Eight spin-½ electrons on Haldane's sphere at 2l = 6 with Coulomb repulsion, total spin 0

N = 8 spin-½ electrons share the 7 orbitals of one Landau level on a sphere, a finite shell with l = 3. That is one flux quantum above the value 2l = (3/4) N − 1 of the singlet ν = 4/3 state. With n_m the number of pairs of angular momentum 2l − m (spin triplets for odd m, singlets otherwise), and Haldane's pseudopotentials V_m as coefficients,
H = 1.0196 n₀ + 0.5302 n₁ + 0.4149 n₂ + 0.3622 n₃ + 0.3336 n₄ + 0.3179 n₅ + 0.3109 n₆.
These are the rounded values for 1/r (in units of e²/εℓ) in the n = 0 Landau level, with r the chord in magnetic lengths ℓ and radius √3. There is no neutralizing background. Bound the lowest energy E with total spin S = 0.

After allowing for any numerical error, bounds are rounded outwards (lower ones down, upper ones up), and the certificate's constant down. Gaps come from the printed numbers.

The 7 numbers n_m ≥ 0 sum to 28, of which S(S + 1)/2 + 3N(N − 2)/8 = 18 are triplets. Spread evenly over the pair states they give 14.7639, the mean energy of all 490 states with S = S_z = 0. The best S = 0 vector in 119 occupation states (30 ms) gives E ≤ 13.2232. Gaps to the upper bound are given as shares of the 1.5407 gained below that mean.

Minimizing ⟨H⟩ over mean n_m, under conditions that every state obeys, bounds E from below. The rank-k density multipole has the square G_k = 8 + 2 Σ R_k(m) n_m ≥ 0, where the 6j symbol in R_k(m) = 7(−1)^m{3 3 6−m; 3 3 k} makes it a polynomial in x = (6 − m)(7 − m)/24 − 1: R₁ = x, R₂ = (24 x² + x − 8)/15. The spin density gives G′_k = 24 + 2 (Σ_triplet − 3 Σ_singlet) R_k n_m ≥ 0. The six holes form h_m = n_m − (1/7) w_m ≥ 0 pairs in a channel of w_m states, so n₀ ≥ 13/7, n₁ ≥ 33/7, n₂ ≥ 9/7 and so on.
With G₁ alone, the minimum 12.1619 has n₁ = 80/9, n₂ = 10 and n₃ = 82/9, where R₁ ≈ 0.250, −0.167, −0.500 and G₁ = 0.
With G₁ and G₂ alone, the minimum 12.5682 has n₁ = 195/14, n₂ = 7.5, n₅ = 57/14 and n₆ = 2.5, where R₂ ≈ −0.417, −0.500, 0.750, 1.000 and G₁ = G₂ = 0.
With G₁, …, G₃ alone, the minimum 12.8755 has n₀ = 8/11, n₁ = 44/3, n₂ = 54/77, n₃ = 10/3 and n₄ = 60/7, where R₃ ≈ 0.167, −0.500, 0.167, 0.500, 0.167 and G₁ = G₂ = G₃ = 0.
With G₁, …, G₄ alone, the minimum 12.9729 has n₀ = 86/77, n₁ = 13, n₂ = 27/11, n₃ = 5, n₄ = 5 and n₆ = 10/7, where R₄ ≈ 0.045, −0.258, 0.490, −0.167, −0.500, 1.000 and G₁ = G₂ = G₃ = G₄ = 0.
Each row gives the bound, and the multipole that its minimum violates most (relative to its constant term), both from unrounded n_m.
conditions | E ≥ | gap | worst multipole | time
G_k, k ≤ 1 | 12.1619 | 69% | G₂ = −12 | <1 ms
G_k, k ≤ 2 | 12.5682 | 43% | G₃ = −13 | <1 ms
G_k, k ≤ 3 | 12.8755 | 23% | G₄ = −8.5 | <1 ms
G_k, k ≤ 4 | 12.9729 | 16% | G′₂ = −2.0 | <1 ms
all G_k, G′_k | 12.9744 | 16% | all ≥ 0 | 2 ms
+ holes | 13.1637 | 3.9% | all ≥ 0 | 3 ms
Onsager's choice, subtracting the potential's own multipole expansion, gives 12.9614 (gap 17%).

A rounded certificate for the full linear program subtracts
0.1225 G₁ + 0.0308 G₂ + 0.0019 G′₄ + 0.3185 h₀ + 0.0135 h₆ + 0.0035 (triplets − 18)
from H, leaving the constant −0.615572 and pair energies ≥ 0.492095. So E ≥ 28·0.492095 − 0.615572 ≥ 13.1630. The best trial state's excess of 0.0602 over that sits, by unrounded values, in G₂ (49%), G′₄ (33%) and h₆ (15%), with the other 3% in smaller terms. The unrounded certificate, which isn't printed, proves the stronger 13.1637.

For cubic O, O†O + OO† has no three-body part, so it constrains the n_m too. Its positivity for O = a†a†a† (T1: 13 blocks up to 2×2, 30 ms) gives 13.2065 (gap 1.1%). Adding O = a†a†a (T2: 19 blocks up to 7×7, 60 ms) gives 13.2154 (gap 0.51%). In all, 13.2154 ≤ E ≤ 13.2232, with the lower bound from the run with T2, whose own certificate isn't printed.

The mean n_m at each optimum, and the structure factor from all the unrounded n_m (uncertified):
m | x | spread evenly | linear program | + T1, T2 | best trial
0 | 0.75 | 4.64 | 1.86 | 1.86 | 1.86
1 | 0.25 | 9.43 | 9.81 | 11.00 | 11.11
2 | −0.17 | 3.21 | 7.00 | 4.12 | 3.90
3 | −0.50 | 6.00 | 4.13 | 5.19 | 5.22
4 | −0.75 | 1.79 | 1.00 | 3.29 | 3.41
5 | −0.92 | 2.57 | 4.05 | 1.81 | 1.67
6 | −1.00 | 0.36 | 0.14 | 0.73 | 0.83
G_k/8 for k = 1, …, 6, linear program: 0, 0, 0.16, 1.15, 1.09, 0.27.
+ T1, T2: 0.00, 0.10, 0.25, 0.45, 0.70, 1.00.
Best trial: 0.00, 0.12, 0.23, 0.42, 0.66, 1.06.

The same conditions, spin by spin:
S | E ≥ | E ≤
0 | 13.2154 | 13.2232
1 | 13.2105 | 13.2411
2 | 13.2072 | 13.2818
3 | 13.2400 | 13.3627
The ground state must have S = 0, 1 or 2. A Zeeman term −B S_z forces S = 3 when B > 0.1555, and can't when 0 ≤ B < 0.0056.